Effective mass along ∇x from the ground state's density, in a body-centred cubic lattice with space group Im3̄m

In the infinite continuum, H = −∇² + (∇²√ρ)/√ρ has ground state √ρ, where

ρ = 1 + 0.06 C₁ + 0.3 C₂
C₁ = cos(x + y) + cos(x − y) + cyclic
C₂ = cos 2x + cos 2y + cos 2z

For small k along ∇x the lowest band is φ|k|². Bound φ = m/m*, which is also a mean-field condensate's superfluid fraction at this density. “+ cyclic” adds the two images, under x → y → z → x, of all the terms before it in its sum.

Bounds are rounded outwards (lower ones down, upper ones up). Percentages come from the printed numbers.

For periodic u, the state √ρ exp(iκ(x + u)) has energy κ²J, where J = ⟨ρ|∇(x + u)|²⟩ is a mean over the cell. The best u is exact to order κ², so φ = min J. Subdivision and a term-by-term estimate prove 0.09 ≤ ρ ≤ 2.26, so φ ≥ 0.09. By Cauchy–Schwarz, any conserved current also gives a lower bound. A uniform one gives φ ≥ 1/⟨1/ρ⟩ ≥ 0.80, and straight streamlines (Leggett) the mean of each line's harmonic mean, φ ≥ 0.94. At fixed x, ρ averages to 1 + 0.3 cos 2x, so the best u(x) gives the harmonic mean of that, φ ≤ 0.954.

Any u has a residual r = ∇·ρ∇(x + u), and correcting it would lower J by exactly ⟨r (−∇·ρ∇)⁻¹ r⟩. Replacing ρ there by its extremes puts the minimum between J − R/0.09 and J − R/2.26, where R = ⟨r (−∇²)⁻¹ r⟩. These eight waves are needed, with −∇²f = tf:

wave | t | mean square
f₁ = sin x cos y + sin x cos z | 2 | 1/2
f₂ = sin 2x | 4 | 1/2
f₃ = sin 2x cos y cos z | 6 | 1/8
f₄ = sin x cos 2y cos z + sin x cos y cos 2z | 6 | 1/4
f₅ = sin 2x cos 2y + sin 2x cos 2z | 8 | 1/2
f₆ = sin 3x cos y + sin 3x cos z | 10 | 1/2
f₇ = sin x cos 3y + sin x cos 3z | 10 | 1/2
f₈ = sin 4x | 16 | 1/2

∇x·∇C₁ = −2 f₁ and ∇x·∇C₂ = −2 f₂. So u = 0 has r = −0.12 f₁ − 0.6 f₂ and R = 0.12²×(1/2)/2 + 0.6²×(1/2)/4 ≈ 0.04860, giving 0.460 ≤ φ ≤ 0.979, which gains nothing from below. Next vary u in f₁ and f₂.

−∇·(C₁∇f₁) = f₁ + 2 f₂ + 6 f₃ + 3 f₄ + 2 f₅
−∇·(C₂∇f₁) = 2 f₄ + 2 f₆ + 2 f₇
−∇·(C₁∇f₂) = 2 f₁ + 8 f₃ + 6 f₆
−∇·(C₂∇f₂) = 4 f₅ + 4 f₈

With coefficients c₁ and c₂, J = 1 + 0.12 c₁ + 0.6 c₂ + 1.03 c₁² + 0.12 c₁c₂ + 2 c₂². Near its minimum, u = −0.05 f₁ − 0.15 f₂ has J ≈ 0.9525 and
r = 0.001 f₁ + 0.006 f₂ + 0.09 f₃ + 0.039 f₄ + 0.186 f₅ + 0.084 f₆ + 0.03 f₇ + 0.18 f₈.
Then R ≈ 0.00381 (its largest parts being 57% from f₅, 27% from f₈ and 9.3% from f₆), so 0.910 ≤ φ ≤ 0.951. The best u has the symmetry of ∇x·∇ρ, and all such waves up to a cutoff give:

symmetrized waves in u | J ≤ | φ ≥ | φ ≤ | width/(1 − φ) | time
2 with t ≤ 4 | 0.953 | 0.911 | 0.951 | 77% | 0.9 ms
5 with t ≤ 8 | 0.951 | 0.931 | 0.950 | 36% | 5 ms
11 with t ≤ 14 | 0.950 | 0.936 | 0.950 | 27% | 1 ms
26 with t ≤ 26 | 0.94803 | 0.94706 | 0.94799 | 1.8% | 1 ms
59 with t ≤ 50 | 0.94790 | 0.94774 | 0.94789 | 0.29% | 6 ms
137 with t ≤ 90 | 0.947867 | 0.947854 | 0.947867 | 0.025% | 8 ms
307 with t ≤ 162 | 0.94786458 | 0.94786362 | 0.94786454 | 0.0018% | 18 ms

So 1.0550030 ≤ m*/m ≤ 1.0550041. Second order in ρ − 1 gives 1 − 0.04860, which is provably too high, by about 6.8% of 1 − φ.

Changing the modulation gives:

ρ | second order | certified φ
1 + 0.03 C₁ + 0.15 C₂ | 0.9879 | [0.9877, 0.9878]
1 − 0.03 C₁ − 0.15 C₂ | 0.9879 | [0.9874, 0.9875]
1 + 0.3 C₂ | 0.9550 | [0.9510, 0.9511]
1 + 0.06 C₁ | 0.9964 | [0.9964, 0.9965]